An organic radical with 18 nuclei, in a field

An electron spin 1/2 has H = 200 Sᶻ + Σ A S·I (model values, MHz) with 2 × ¹H (I = 1/2, A = 30), 4 × ¹⁴N (I = 1, A = 24), 4 × ²H (I = 1, A = 10), 4 × ¹H (I = 1/2, A = 1) and 4 × ¹H (I = 1/2, A = −6). Bound the lowest energy E at M = Sᶻ + Σ Iᶻ = −11/2, 1/2 and 13/2.

Bounds are rounded outwards (lower ones down, upper ones up), and the pieces' minima and the coefficients in Hψ/ψ are rounded down. Gains and percentages come from the printed bounds.

A star of bonds has no sign problem, so by Perron–Frobenius each group's total spin K is maximal in the lowest state, K = (1, 4, 4, 2, 2). Give each a piece A S·K + βSᶻ − μm, with m = Sᶻ + Kᶻ. These sum to H − μM if Σβ = 200 + 4μ, and then E ≥ μM + the sum of their minima. Their lower Breit–Rabi levels are −A/4 − μm − ½√(A²(K+½)² + 2Aβm + β²), or AK/2 ± β/2 − μm in the stretched states m = ±(K+½). With μ = 0, β = (86, 78, 33, 3, 0) gives E ≥ −62.275 − 93.824 − 39.324 − 2.713 − 6.000 = −204.136 at every M.

Barta's bound is E ≥ min Hψ/ψ for any ψ > 0, with the off-diagonal elements made negative. View a group as 2K qubits with n up, and take ψ = Π zⁿ. To the diagonal energy, flip-flops add −Σ|A|z(2K − n)/2 with the electron up, and −Σ|A|n/(2z) with it down.

M = −11/2. The basis state Sᶻ = −1/2, Kᶻ = (1, 2, −4, −2, −2) gives E ≤ −(200 + 30×1 + 24×2 − 10×4 − 1×2 + 6×2)/2 = −124. With μ = −7 the minima are:
  A = 30, β = 33.8, at m = 1/2: −7.5 + 3.5 − ½√(45² + 1014 + 33.8²) ≥ −36.333
  A = 24, β = 90.8, at m = 3/2: −6 + 10.5 − ½√(108² + 6537.6 + 90.8²) ≥ −76.812
  A = 10, β = 67.6, at m = −7/2: −2.5 − 24.5 − ½√(45² − 4732 + 67.6²) ≥ −48.580
  A = 1, β = −4.8, at m = −5/2 (stretched): 1 + 2.4 − 17.5 ≥ −14.100
  A = −6, β = −15.4, at m = −5/2 (stretched): −6 + 7.7 − 17.5 ≥ −15.800
So E ≥ −36.333 − 76.812 − 48.580 − 14.100 − 15.800 + 38.5 = −153.125. With z = (1.7, 1.4, 0.33, 0.025, 1), Hψ/ψ is at least:
  electron up, Σn = 7: −188.65 + 40.5n₁ + 28.8n₂ + 6.65n₃ + 0.512n₄, least at (0, 0, 0, 3, 4): −187.114
  electron down, Σn = 8: −22 − 23.824n₁ − 20.572n₂ − 20.152n₃ − 20.5n₄, least at (2, 6, 0, 0, 0): −193.08
So E ≥ −193.08 by Barta. Diagonalizing 531 states certifies [−141.479, −141.478], with ⟨Kᶻ⟩ ≈ (0.58, 1.62, −3.32, −2.00, −1.98).

M = 1/2. The basis state Sᶻ = −1/2, Kᶻ = (1, 4, 0, −2, −2) gives E ≤ −(200 + 30×1 + 24×4 − 1×2 + 6×2)/2 = −168. With μ = −4.4 the minima are:
  A = 30, β = 58.3, at m = 1/2: −7.5 + 2.2 − ½√(45² + 1749 + 58.3²) ≥ −47.647
  A = 24, β = 55.2, at m = 7/2: −6 + 15.4 − ½√(108² + 9273.6 + 55.2²) ≥ −68.035
  A = 10, β = 82.5, at m = −1/2: −2.5 − 2.2 − ½√(45² − 825 + 82.5²) ≥ −49.439
  A = 1, β = −2.1, at m = −5/2 (stretched): 1 + 1.05 − 11 ≥ −8.950
  A = −6, β = −11.5, at m = −5/2 (stretched): −6 + 5.75 − 11 ≥ −11.250
So E ≥ −47.647 − 68.035 − 49.439 − 8.950 − 11.250 − 2.2 = −187.521. With z = (1.9, 1.9, 2.2, 1, 1), Hψ/ψ is at least:
  electron up, Σn = 13: −319.4 + 43.5n₁ + 34.8n₂ + 16n₃ + n₄, least at (0, 0, 5, 4, 4): −235.4
  electron down, Σn = 14: −22 − 22.895n₁ − 18.316n₂ − 7.273n₃ − n₄, least at (2, 8, 4, 0, 0): −243.41
So E ≥ −243.41 by Barta. Diagonalizing 1077 states certifies [−176.276, −176.275], with ⟨Kᶻ⟩ ≈ (0.92, 3.62, 0.41, −2.00, −1.98).

M = 13/2. The basis state Sᶻ = −1/2, Kᶻ = (1, 4, 4, 0, −2) gives E ≤ −(200 + 30×1 + 24×4 + 10×4 + 6×2)/2 = −189. With μ = −0.5 the minima are:
  A = 30, β = 85, at m = 1/2: −7.5 + 0.25 − ½√(45² + 2550 + 85²) ≥ −61.564
  A = 24, β = 77, at m = 7/2: −6 + 1.75 − ½√(108² + 12936 + 77²) ≥ −91.613
  A = 10, β = 32, at m = 7/2: −2.5 + 1.75 − ½√(45² + 2240 + 32²) ≥ −37.113
  A = 1, β = 6, at m = −1/2: −0.25 − 0.25 − ½√(2.5² − 6 + 6²) ≥ −3.511
  A = −6, β = −2, at m = −5/2 (stretched): −6 + 1 − 1.25 ≥ −6.250
So E ≥ −61.564 − 91.613 − 37.113 − 3.511 − 6.250 − 3.25 = −203.301. With z = (2.87, 3.84, 10.6, 115, 1), Hψ/ψ is at least:
  electron up, Σn = 19: −1098.74 + 58.05n₁ + 58.08n₂ + 58n₃ + 58n₄, least at (2, 1, 8, 4, 4): −228.56
  electron down, Σn = 20: −22 − 20.227n₁ − 15.125n₂ − 5.472n₃ − 0.505n₄, least at (2, 8, 8, 2, 0): −228.24
So E ≥ −228.56 by Barta. Diagonalizing 395 states certifies [−193.9150, −193.9149], with ⟨Kᶻ⟩ ≈ (1.00, 3.99, 4.00, 0.001, −1.99).

Each bound's distance from the upper end of E's enclosure, relative to that end's gain below the basis state. The last two bounds optimize a log ψ that is quadratic in the n's:
M | gain | pieces | Barta | quadratic, lower | quadratic, upper
−11/2 | 17.478 | 67% | 295% | −142.13 (3.7%) | −141.466 (0.069%)
1/2 | 8.275 | 136% | 811% | −179.73 (42%) | −176.181 (1.1%)
13/2 | 4.9149 | 191% | 705% | −195.26 (27%) | −193.9147 (<0.01%)